Handy–Bessis bounds for the well 0.5 cosh 3x + 15 cosh 2x − 10 cosh x

A particle on the whole line has H = p² + V, with V = 0.5 cosh 3x + 15 cosh 2x − 10 cosh x and ħ = 2m = 1. Bound the lowest level, E₀.

Bounds, including derived ones, are rounded outwards (lower ones down, upper ones up). Widths and widening factors come from the printed numbers.

In z = eˣ the potential is 0.25z³ + 7.5z² − 5z − 5z⁻¹ + 7.5z⁻² + 0.25z⁻³, and a prime is d/dx = z d/dz. The lowest state has no node, so μₜ = ∫zᵗψ dx are the moments of a positive measure. For a test function h, (H − E)h = R with
  R = −h″ + (0.25z³ + 7.5z² − 5z − 5z⁻¹ + 7.5z⁻² + 0.25z⁻³ − E)h.
At E = E₀, ∫Rψ dx = 0. Taking h = zᵗ for any integer t gives
  0.25μₜ₊₃ + 7.5μₜ₊₂ − 5μₜ₊₁ − [t² + E]μₜ − 5μₜ₋₁ + 7.5μₜ₋₂ + 0.25μₜ₋₃ = 0
With μ₀ = 1 and μ₋ₜ = μₜ, in terms of E, μ₁ and μ₂,
  μ₃ = 2E + 20μ₁ − 30μ₂
  μ₄ = 20 − 60E − 626μ₁ + 4Eμ₁ + 919μ₂
  μ₅ = −630 + 1840E + 19199μ₁ − 120Eμ₁ − 28154μ₂ + 4Eμ₂
  μ₆ = 19299 − 56328E + 8E² − 587800μ₁ + 3760Eμ₁ + 861940μ₂ − 240Eμ₂
  μ₇ = −590290 + 1722920E − 480E² + 17978315μ₁ − 117448Eμ₁ + 16E²μ₁ − 26363094μ₂ + 10956Eμ₂

Their Hankel matrix must be positive, also when weighted by z. Where that fails, some h has R > 0, which the integral above forbids at E₀. At E = 8,
  h = z² − 6z + 11.4 − 6z⁻¹ + z⁻²
  h″ = 4z² − 6z − 6z⁻¹ + 4z⁻²
  R = 0.25z⁵ + 6z⁴ − 47.15z³ + 102z² − 52.75z − 16.2 − 52.75z⁻¹ + 102z⁻² − 47.15z⁻³ + 6z⁻⁴ + 0.25z⁻⁵
R is positive for z > 0, with minimum 0.50 at z ≈ 1.00. As h > 0 too, the local energy E + R/h exceeds E, and E₀ > 8 (Barta).
At E = 10.9,
  h = z⁶ − 20z⁵ + 174z⁴ − 859z³ + 2637z² − 5188z + 6528.86 − 5188z⁻¹ + 2637z⁻² − 859z⁻³ + 174z⁻⁴ − 20z⁻⁵ + z⁻⁶
  h″ = 36z⁶ − 500z⁵ + 2784z⁴ − 7731z³ + 10548z² − 5188z − 5188z⁻¹ + 10548z⁻² − 7731z⁻³ + 2784z⁻⁴ − 500z⁻⁵ + 36z⁻⁶
  R = 0.25z⁹ + 2.5z⁸ − 111.5z⁷ + 1143.35z⁶ − 5940.25z⁵ + 18202.4z⁴ − 34388.435z³ + 39913.15z² − 28741.85z + 19840.926 − 28741.85z⁻¹ + 39913.15z⁻² − 34388.435z⁻³ + 18202.4z⁻⁴ − 5940.25z⁻⁵ + 1143.35z⁻⁶ − 111.5z⁻⁷ + 2.5z⁻⁸ + 0.25z⁻⁹
R is positive for z > 0, with minimum 0.054 at z ≈ 0.570 and 1.75. Also h > 0, so E₀ > 10.9.
At E = 14,
  h = z³ − 9z² + 30.5z − 46.2 + 30.5z⁻¹ − 9z⁻² + z⁻³
  h″ = 9z³ − 36z² + 30.5z + 30.5z⁻¹ − 36z⁻² + 9z⁻³
  R = 0.25z⁶ + 5.25z⁵ − 64.875z⁴ + 239.2z³ − 334.375z² + 52.5z + 207.3 + 52.5z⁻¹ − 334.375z⁻² + 239.2z⁻³ − 64.875z⁻⁴ + 5.25z⁻⁵ + 0.25z⁻⁶
R is positive for z > 0, with minimum 0.35 at z ≈ 0.634 and 1.58. Here h changes sign at z ≈ 0.480 and 2.09. Kept only where h < 0, so that hR < 0, the test function is a trial state of energy below E, so E₀ < 14.
At E = 11.3,
  h = z⁵ − 16z⁴ + 108.4z³ − 401.2z² + 876.4z − 1142.9 + 876.4z⁻¹ − 401.2z⁻² + 108.4z⁻³ − 16z⁻⁴ + z⁻⁵
  h″ = 25z⁵ − 256z⁴ + 975.6z³ − 1604.8z² + 876.4z + 876.4z⁻¹ − 1604.8z⁻² + 975.6z⁻³ − 256z⁻⁴ + 25z⁻⁵
  R = 0.25z⁸ + 3.5z⁷ − 97.9z⁶ + 756.4z⁵ − 2900.1z⁴ + 6180.255z³ − 7258.04z² + 4222.48z − 1813.03 + 4222.48z⁻¹ − 7258.04z⁻² + 6180.255z⁻³ − 2900.1z⁻⁴ + 756.4z⁻⁵ − 97.9z⁻⁶ + 3.5z⁻⁷ + 0.25z⁻⁸
R is positive for z > 0, with minimum 0.084 at z ≈ 0.752 and 1.33. Here h changes sign at z ≈ 0.392 and 2.55, so E₀ < 11.3.
The table has the best bounds found as more moments are used, each with an exactly checked h. Diagonalization guides the search for E. The interval's width is relative to the first excitation energy, E₁ − E₀ ≈ 11.6.

moments | matrix size | E₀ | width | seconds
z⁻³ to z³ | 4 | ≥ 5.4 | — | 0.03
z⁻⁴ to z⁴ | 5 | ≥ 5.4 | — | 0.03
z⁻⁵ to z⁵ | 6 | ≥ 8.9 | — | 0.03
z⁻⁶ to z⁶ | 7 | [8.9, 13.0] | 0.35 | 0.04
z⁻⁷ to z⁷ | 8 | [10.51, 13.0] | 0.21 | 0.04
z⁻⁸ to z⁸ | 9 | [10.51, 11.25] | 0.064 | 0.05
z⁻¹⁰ to z¹⁰ | 11 | [10.93, 11.044] | 0.0098 | 0.07
z⁻¹² to z¹² | 13 | [11.004, 11.0179] | 0.0012 | 0.1
z⁻¹⁴ to z¹⁴ | 15 | [11.0131, 11.01466] | 1.3×10⁻⁴ | 0.1
z⁻¹⁶ to z¹⁶ | 17 | [11.01415, 11.014317] | 1.4×10⁻⁵ | 0.2

With moments from z⁻⁸ to z⁸: leaving out the matrix weighted by z widens the interval to [10.4, 15.1], by a factor of 6.4.

Let E* be the lowest level for V = 0.5 cosh 3x + 7.5 cosh 2x − 10 cosh x. With test functions h,
  R = −h″ + (0.25z³ + 3.75z² − 5z − 5z⁻¹ + 3.75z⁻² + 0.25z⁻³ − E)h
  0.25μₜ₊₃ + 3.75μₜ₊₂ − 5μₜ₊₁ − [t² + E]μₜ − 5μₜ₋₁ + 3.75μₜ₋₂ + 0.25μₜ₋₃ = 0
  μ₃ = 2E + 20μ₁ − 15μ₂
  μ₄ = 20 − 30E − 311μ₁ + 4Eμ₁ + 244μ₂
  μ₅ = −315 + 490E + 5084μ₁ − 60Eμ₁ − 3944μ₂ + 4Eμ₂
At E = 1.4,
  h = z⁴ − 14z³ + 80z² − 230z + 337.66 − 230z⁻¹ + 80z⁻² − 14z⁻³ + z⁻⁴
  h″ = 16z⁴ − 126z³ + 320z² − 230z − 230z⁻¹ + 320z⁻² − 126z⁻³ + 16z⁻⁴
  R = 0.25z⁷ + 0.25z⁶ − 37.5z⁵ + 295.1z⁴ − 1037.485z³ + 2000.475z² − 2431.05z + 2420.276 − 2431.05z⁻¹ + 2000.475z⁻² − 1037.485z⁻³ + 295.1z⁻⁴ − 37.5z⁻⁵ + 0.25z⁻⁶ + 0.25z⁻⁷
R is positive for z > 0, with minimum 0.36 at z ≈ 1.00. Also h > 0, so E* > 1.4.
At E = 2,
  h = z⁵ − 19z⁴ + 151z³ − 644z² + 1573.6z − 2165.2 + 1573.6z⁻¹ − 644z⁻² + 151z⁻³ − 19z⁻⁴ + z⁻⁵
  h″ = 25z⁵ − 304z⁴ + 1359z³ − 2576z² + 1573.6z + 1573.6z⁻¹ − 2576z⁻² + 1359z⁻³ − 304z⁻⁴ + 25z⁻⁵
  R = 0.25z⁸ − z⁷ − 38.5z⁶ + 473.25z⁵ − 2439.6z⁴ + 7017.45z³ − 12556.1z² + 15626.7z − 16160.1 + 15626.7z⁻¹ − 12556.1z⁻² + 7017.45z⁻³ − 2439.6z⁻⁴ + 473.25z⁻⁵ − 38.5z⁻⁶ − z⁻⁷ + 0.25z⁻⁸
R is positive for z > 0, with minimum 0.21 at z ≈ 0.660 and 1.52. Here h changes sign at z ≈ 0.317 and 3.16, so E* < 2.
Moments from z⁻¹⁶ to z¹⁶ put E* in [1.848347, 1.848366], and E* − E₀ in [−9.165970, −9.165784].